Two qubits with XX coupling, and two modes with transverse and quadrature coupling

With Pauli matrices X, Y, Z and untruncated oscillators a and b, in units of a's quantum,
H = −0.5X₁X₂ + a†a + 2b†b + 0.3X₂(a + a†) + [0.4i(Y₁ + Y₂)b† + h.c.].
Bound the ground energy E from below, by sums of squares and by constraints on the ground state's moments.

Bounds are rounded outwards (lower ones down, upper ones up). Gaps and percentages come from the printed numbers, unless stated otherwise.

H is real and commutes with X₁X₂(−1)^(b†b) and Y₁Y₂(−1)^(a†a). A Ritz state with up to 6 quanta gives E ≤ −0.79173095, which is S ≈ 0.292 below the uncoupled level at −0.500. Dropping the squares A†A with A = 0.3X₂ + a and 2A†A with A = 0.2i(Y₁ + Y₂) + b leaves −0.25 − 0.5X₁X₂ − 0.16Y₁Y₂, so E ≥ −0.9100, a gap of 0.41 S.

Any other squares A†A may be dropped too, if what remains acts on the qubits alone. Letting A combine a, a†, b, b† and qubit operators of the same symmetry gives −0.8071, closing 87% of that gap. Further terms in A, the best pair first, with the runners-up in brackets:
Z₁Z₂b and Z₁Z₂b†: −0.7956, 97% closed (in their place, the pair with X₁X₂b would reach about −0.7992 and that with Z₂b −0.8010).
Z₁a and Z₁a†: −0.7935, 99% closed (in their place, the pair with Z₂a would reach about −0.7935 and that with Z₂b −0.7936).
iX₁Y₂a and iX₁Y₂a†: −0.79224, 99.6% closed (in their place, the pair with Y₁Y₂a would reach about −0.79237 and that with Z₂a −0.79248).

Pruned and rounded, such a certificate is H = R + Σ Qᵢⱼvᵢ†vⱼ, with Q positive semidefinite and given by its lower triangle:
v = (iY₁, X₁Z₂, Z₁X₂, b, b†, Z₁a, Z₁a†, Z₁Z₂b, Z₁Z₂b†),
Q = [0.285; −0.016, 0.069; −0.25, 0, 0.398; 0.197, 0.07, −0.06, 0.739; −0.063, 0.011, 0.06, 0.013, 0.021; −0.002, −0.016, 0.274, 0.002, 0.001, 0.988; 0.002, −0.016, 0.026, −0.001, −0.002, 0, 0.012; −0.13, 0.135, 0.336, 0.016, 0.016, 0, 0.044, 1.224; 0.049, −0.005, −0.064, −0.016, −0.016, −0.044, 0, −0.013, 0.016].
Expanding reproduces H's terms with oscillators, for example:
X₂a: 0.274 + 0.026 = 0.3
iY₁b: −0.197 − 0.063 − 0.135 − 0.005 = −0.4
iY₂b: −0.336 − 0.064 = −0.4
a†a: 0.988 + 0.012 = 1
b†b: 0.739 + 0.021 + 1.224 + 0.016 = 2
X₁a: −0.002 + 0.002 = 0
iY₁Z₂a: 0.016 − 0.016 = 0
X₁Z₂b: −0.13 + 0.049 + 0.07 + 0.011 = 0
Z₁X₂b: −0.06 + 0.06 = 0
b²: 0.013 − 0.013 = 0
What remains is R = −0.801, so E ≥ −0.801. This short version closes 92% of the first gap.

Allowing every A that is linear in the oscillators is the same as minimizing ⟨H⟩ over moments of degree 2 with all ⟨A†A⟩ ≥ 0, and gives −0.79208. An eigenstate also has ⟨[H, O]⟩ = 0, which that optimum violates. Of the most violated cases, these four gain most, with shares from unrounded bounds:
[H, iY₂b] = 0.4 + 0.4Y₁Y₂ − 2iY₂b + X₁Z₂b − 0.6(Z₂ab + Z₂a†b) has the mean −0.0033. Imposed alone, it closes 1.1% of what is left.
[H, iY₁b] = 0.4 + 0.4Y₁Y₂ − 2iY₁b + Z₁X₂b has the mean −0.0031. Imposed alone, it closes 1.1% of what is left.
[H, Z₁X₂b] = −0.4(X₁X₂ − Z₁Z₂) + iY₁b − 2Z₁X₂b + 0.8(X₁X₂b² − X₁X₂b†b − Z₁Z₂b² + Z₁Z₂b†b) has the mean −0.0024. Imposed alone, it closes under 1% of what is left.
[H, X₁Z₂b] = −0.4(X₁X₂ − Z₁Z₂) + iY₂b − 2X₁Z₂b − 0.6i(X₁Y₂ab + X₁Y₂a†b) + 0.8(X₁X₂b² − X₁X₂b†b − Z₁Z₂b² + Z₁Z₂b†b) has the mean −0.0024. Imposed alone, it closes under 1% of what is left.
A ground state has ⟨O†[H, O]⟩ ≥ 0 as well, since O cannot lower its energy. The cases that limit the fourth moments are
O = a²: ⟨0.6X₂a†²a + 2a†²a²⟩ ≤ 0.
O = ab: ⟨0.4i(Y₁a†b†a + Y₂a†b†a) + 0.3X₂a†b†b + 3a†b†ab⟩ ≤ 0.
O = b²: ⟨0.8i(Y₁b†²b + Y₂b†²b) + 4b†²b²⟩ ≤ 0.

In the table O runs over the products whose commutator fits the degree, and ⟨Oᵢ†[H, Oⱼ]⟩ is a positive matrix.
constraints | moments | lower bound | gap/S | time
degree 2: squares | 35 | −0.79208 | 0.0012 | 10 ms
and [H, O] | 35 | −0.79200 | 9.2e-4 | 10 ms
and O†[H, O] | 35 | −0.79200 | 9.2e-4 | 20 ms
degree 4: squares alone | 151 | −0.79208 | 0.0012 | 70 ms
and O†[H, O] for O = a², ab, b² | 151 | −0.79173157 | 2.1e-6 | 70 ms
and [H, O] | 151 | −0.79173136 | 1.4e-6 | 80 ms
and O†[H, O] | 151 | −0.79173096 | 3.4e-8 | 0.3 s
Squares of degree 4 alone gain nothing, as their quartic terms cannot cancel. The solver's residuals are bounded with the ground state's ‖aᵏψ‖ ≤ 0.3ᵏ and ‖bᵏψ‖ ≤ 0.4ᵏ, which follow from taking those powers for O. Maximizing ⟨H⟩ under the last row's constraints gives E ≤ −0.7917309 with no trial state.

With ⟨H⟩ held below the Ritz bound, the sixth row encloses these moments of the equal mixture of ground states:
moment | first row's optimum (uncertified) | proved
⟨X₁X₂⟩ | 0.870 | [0.8702, 0.8703]
⟨X₂a⟩ | −0.239 | [−0.2395, −0.2394]
⟨iY₁b⟩ | 0.271 | [0.2693, 0.2694]
⟨iY₂b⟩ | 0.262 | [0.2604, 0.2605]
⟨a²⟩ | 0.072 | [0.0718, 0.0719]
⟨a†a⟩ | 0.059 | [0.0595, 0.0596]
⟨b†b⟩ | 0.076 | [0.0756, 0.0757]